Testing twelve moments of five fermion modes

The c are fermion operators, and n = c†c. Does any state have these means?
  (a) ⟨n₁⟩ = 0.9, ⟨n₂⟩ = 0.3, ⟨n₅⟩ = 0.5, ⟨n₁n₂⟩ = 0.3, ⟨n₁n₃⟩ = 0.2, ⟨n₂n₄⟩ = 0, ⟨n₂n₅⟩ = 0.2, ⟨c†₁c₅⟩ = −0.1, ⟨n₁c†₂c₃⟩ = −0.1, ⟨n₂c†₁c₅⟩ = 0.2, ⟨c†₁c†₂c₅c₃⟩ = 0.3, ⟨c†₁c†₄c₃c₂⟩ = 0
  (b) ⟨n₁⟩ = 0.75, ⟨n₂⟩ = 0.75, ⟨n₅⟩ = 0.3, ⟨n₁n₂⟩ = 0.4, ⟨n₁n₃⟩ = 0, ⟨n₂n₄⟩ = 0.5, ⟨n₂n₅⟩ = 0.05, ⟨c†₁c₅⟩ = 0.1, ⟨n₁c†₂c₃⟩ = −0.5, ⟨n₂c†₁c₅⟩ = 0, ⟨c†₁c†₂c₅c₃⟩ = 0.1, ⟨c†₁c†₄c₃c₂⟩ = −0.2
  (c) ⟨n₁⟩ = 0.44, ⟨n₂⟩ = 0.6, ⟨n₅⟩ = 0.6, ⟨n₁n₂⟩ = 0.08, ⟨n₁n₃⟩ = 0.36, ⟨n₂n₄⟩ = 0.46, ⟨n₂n₅⟩ = 0.26, ⟨c†₁c₅⟩ = −0.1, ⟨n₁c†₂c₃⟩ = 0.08, ⟨n₂c†₁c₅⟩ = 0.22, ⟨c†₁c†₂c₅c₃⟩ = −0.04, ⟨c†₁c†₄c₃c₂⟩ = 0
  (d) ⟨n₁⟩ = 0.84, ⟨n₂⟩ = 0.52, ⟨n₅⟩ = 0.48, ⟨n₁n₂⟩ = 0.46, ⟨n₁n₃⟩ = 0.68, ⟨n₂n₄⟩ = 0.44, ⟨n₂n₅⟩ = 0.38, ⟨c†₁c₅⟩ = 0.08, ⟨n₁c†₂c₃⟩ = −0.08, ⟨n₂c†₁c₅⟩ = 0.18, ⟨c†₁c†₂c₅c₃⟩ = −0.1, ⟨c†₁c†₄c₃c₂⟩ = −0.1

(a) For A = x₁·c†₂c₁ + x₂·c†₂c₅ + x₃·c†₃c₁ + x₄·c†₄c₂ with real x, every state has ⟨A†A⟩ = xᵀMx ≥ 0 (the G condition). Here Mᵢⱼ is the real part of ⟨Oᵢ†Oⱼ⟩, for the operators O in A. The given means are real, so the adjoint of each operator has the same mean:
  M₁₁ = ⟨n₁⟩ − ⟨n₁n₂⟩; M₁₂ = ⟨c†₁c₅⟩ − ⟨n₂c†₁c₅⟩; M₁₃ = −⟨n₁c†₂c₃⟩; M₁₄ = 0
  M₂₂ = ⟨n₅⟩ − ⟨n₂n₅⟩; M₂₃ = ⟨c†₁c†₂c₅c₃⟩; M₂₄ = 0
  M₃₃ = ⟨n₁⟩ − ⟨n₁n₃⟩; M₃₄ = −⟨c†₁c†₄c₃c₂⟩
  M₄₄ = ⟨n₂⟩ − ⟨n₂n₄⟩
With the given numbers, M = [[0.6, −0.3, 0.1, 0], [−0.3, 0.3, 0.3, 0], [0.1, 0.3, 0.7, 0], [0, 0, 0, 0.3]]. No principal 2 × 2 minor is negative. Completing squares,
  10xᵀMx = 3x₄² + 3(−x₁ + x₂ + x₃)² + 4(x₁ + x₃)² − x₁².

The squared forms are independent, so a negative coefficient makes xᵀMx negative for some x, and no state has these means. For example, A = c†₂c₁ + 2c†₂c₅ − c†₃c₁ demands 2⟨n₁⟩ + 4⟨n₅⟩ + 4⟨c†₁c₅⟩ − ⟨n₁n₂⟩ − ⟨n₁n₃⟩ − 4⟨n₂n₅⟩ + 2⟨n₁c†₂c₃⟩ − 4⟨n₂c†₁c₅⟩ − 4⟨c†₁c†₂c₅c₃⟩ ≥ 0, but 2·0.9 + 4·0.5 + 4·(−0.1) − 0.3 − 0.2 − 4·0.2 + 2·(−0.1) − 4·0.2 − 4·0.3 = −0.1.

(b) With the given numbers, M = [[0.35, 0.1, 0.5, 0], [0.1, 0.25, 0.1, 0], [0.5, 0.1, 0.75, 0.2], [0, 0, 0.2, 0.25]]. Completing squares,
  20xᵀMx = (1/5)(4x₃ + 5x₄)² + (1/5)(2x₁ + 5x₂ + 2x₃)² + (1/155)(31x₁ + 46x₃)² − (411/155)x₃².

No state has these means: A = c†₂c₁ − c†₃c₁ + c†₄c₂ demands 2⟨n₁⟩ + ⟨n₂⟩ − ⟨n₁n₂⟩ − ⟨n₁n₃⟩ − ⟨n₂n₄⟩ + 2⟨n₁c†₂c₃⟩ + 2⟨c†₁c†₄c₃c₂⟩ ≥ 0, but 2·0.75 + 0.75 − 0.4 − 0.5 + 2·(−0.5) + 2·(−0.2) = −0.05.

(c) With the given numbers, M = [[0.36, −0.32, −0.08, 0], [−0.32, 0.34, −0.04, 0], [−0.08, −0.04, 0.08, 0], [0, 0, 0, 0.14]]. Completing squares,
  50xᵀMx = 7x₄² + (−2x₁ − x₂ + 2x₃)² + (2/7)(7x₁ − 9x₂)² − (50/7)x₂².

No state has these means: A = c†₂c₁ + c†₂c₅ + c†₃c₁ demands 2⟨n₁⟩ + ⟨n₅⟩ + 2⟨c†₁c₅⟩ − ⟨n₁n₂⟩ − ⟨n₁n₃⟩ − ⟨n₂n₅⟩ − 2⟨n₁c†₂c₃⟩ − 2⟨n₂c†₁c₅⟩ + 2⟨c†₁c†₂c₅c₃⟩ ≥ 0, but 2·0.44 + 0.6 + 2·(−0.1) − 0.08 − 0.36 − 0.26 − 2·0.08 − 2·0.22 + 2·(−0.04) = −0.1.

(d) With the given numbers, M = [[0.38, −0.1, 0.08, 0], [−0.1, 0.1, −0.1, 0], [0.08, −0.1, 0.16, 0.1], [0, 0, 0.1, 0.08]]. Completing squares,
  50xᵀMx = (1/4)(5x₃ + 4x₄)² + 5(−x₁ + x₂ − x₃)² + (1/14)(14x₁ − x₃)² − (93/28)x₃².

No state has these means: A = c†₂c₅ + c†₃c₁ − c†₄c₂ demands ⟨n₁⟩ + ⟨n₂⟩ + ⟨n₅⟩ − ⟨n₁n₃⟩ − ⟨n₂n₄⟩ − ⟨n₂n₅⟩ + 2⟨c†₁c†₂c₅c₃⟩ + 2⟨c†₁c†₄c₃c₂⟩ ≥ 0, but 0.84 + 0.52 + 0.48 − 0.68 − 0.44 − 0.38 + 2·(−0.1) + 2·(−0.1) = −0.06.